Sum-rule bounds on the Van Vleck susceptibility of H₂AlNH₂

H₂AlNH₂ has the twofold axis z pointing from Al to N, and its two ends twisted by τ from the planar (yz) form. It has Al–H = 1.58 Å, Al–N = 1.78 Å, N–H′ = 1.02 Å, ∠HAlN = 118°, ∠H′NAl = 125° and τ = 0°. Ĥ is the Coulomb Hamiltonian of 8 electrons (16 more are frozen) in 8 orbitals: 6a₁² 7a₁² 3b₂² 2b₁² of Hartree–Fock (RHF) in aug-cc-pVDZ, and the 4 virtual combinations spanning their coupled response to a magnetic field along y. Its rounded integrals define a finite-basis problem, not the continuum one. Energies are in Eh, with totals counted from E(RHF) = −298.725 Eh. The Fock levels are 6a₁ −0.600 (46% on N), 7a₁ −0.484 (45% on H), 3b₂ −0.424 (71% on H), 2b₁ −0.398 (92% on N), v₁ 0.146, v₂ 0.328, v₃ 0.529 and v₄ 0.663. Percentages are uncertified weights of orbitals on sets of like atoms and, below, of vectors in excitations i → a of the RHF determinant (only the largest are listed).

ψ is the lowest of 480 ¹A₁ states (in C₂v). An excited state n, at ω above it, has strength s = |⟨n|L_y|ψ⟩|², with the electrons' angular momentum taken about the centre of nuclear charge. Bound ξ_yy = ½Σs/ω in atomic units, from the sums m_k = Σsωᵏ, which are expectation values in ψ, and a sharp floor under ω. Bounds are rounded outwards. Widths are taken from the printed bounds; other table entries, intermediate steps and diagnostics use unrounded values.

L_y takes ψ into 444 excited ¹B₁ states, as 28% 2b₁ → v₃, 24% 7a₁ → v₁ and 23% 6a₁ → v₄. The lowest (96% 7a₁ → v₁) has ω ≥ Δ = 0.401. Both ψ and Δ come from an untimed diagonalization, and are then verified. The sums are m₀ = 12.8723, m₁ = 8.15821, m₂ = 5.87481 and m₃ = 4.72137. Putting every ω at Δ gives Unsöld's ξ_yy ≤ ½m₀/Δ = 6.4361/0.401 ≈ 16.1. The mean is a₁ = m₁/m₀ = 0.63378, so by convexity ξ_yy ≥ 6.4361/0.63378 ≈ 10.1. With the variance b₁² = m₂/m₀ − a₁² ≈ 0.05471, the worst case is a 2×2 matrix with elements a₁, b₁ and a* that has one level at Δ. That needs a* = 0.401 + 0.05471/(0.63378 − 0.401) ≈ 0.6360, so ξ_yy ≤ 6.4361/(0.63378 − 0.05471/0.6360) ≈ 11.8. From m₃ the true element is a₂ ≈ 0.7833, and 6.4361/(0.63378 − 0.05471/0.7833) ≈ 11.41 is a lower bound again. In general the sums through m_2k fix k Lanczos steps, and ξ_yy = ½m₀/(a₁ − b₁²/(a₂ − b₂²/…)). As the derivatives of 1/ω alternate in sign, this is too low when cut off after a_k (Gauss), and too high when closed by the a* that puts a pole at Δ (Radau):
k | a_k | b_k | a* | ξ_yy ≥ | ≤ | width/middle
1 | 0.6338 | 0.2339 | 0.6360 | 10.1 | 11.8 | 16%
2 | 0.7833 | 0.2029 | 0.6806 | 11.41 | 11.54 | 1.1%
3 | 1.104 | 0.5872 | 1.214 | 11.484 | 11.511 | 0.23%
4 | 1.512 | 0.5675 | 1.485 | 11.5038 | 11.5084 | 0.040%
5 | 2.091 | 0.6963 | 1.201 | 11.5068 | 11.5077 | 0.0078%

The 5 steps take 1 ms. At k = 2, Gauss puts the rounded strengths 8.40 at 0.463 and 4.48 at 0.954, and Radau 5.12 at 0.401, 5.13 at 0.661 and 2.62 at 1.035. The uncertified spectrum's main lines are 4.42 at 0.402 (96% 7a₁ → v₁), 2.09 at 0.539 (87% 3b₂ → v₂) and 1.84 at 0.647 (89% 2b₁ → v₃). Radau's pole at Δ gives 55% of its bound, and the real level 48% of ξ_yy. The upper side has 21% of the unrounded slack.

For comparison, coupled Hartree–Fock with all electrons and all of aug-cc-pVDZ gives ξ_yy = 16.5 (uncertified).

Changing Al–N from 1.78 Å, with new orbitals:
Al–N | Δ | m₀ | a₁ | b₁ | ξ_yy at k = 1 | at k = 5
1.50 Å | 0.415 | 10.68 | 0.6485 | 0.259 | [8.23, 9.66] | [9.47577, 9.47645]
2.10 Å | 0.373 | 15.99 | 0.6230 | 0.207 | [12.8, 14.7] | [14.3288, 14.3303]
2.40 Å | 0.338 | 19.36 | 0.6135 | 0.185 | [15.7, 18.0] | [17.4073, 17.4099]

So ξ_yy rises at each step from 1.50 Å to 2.40 Å.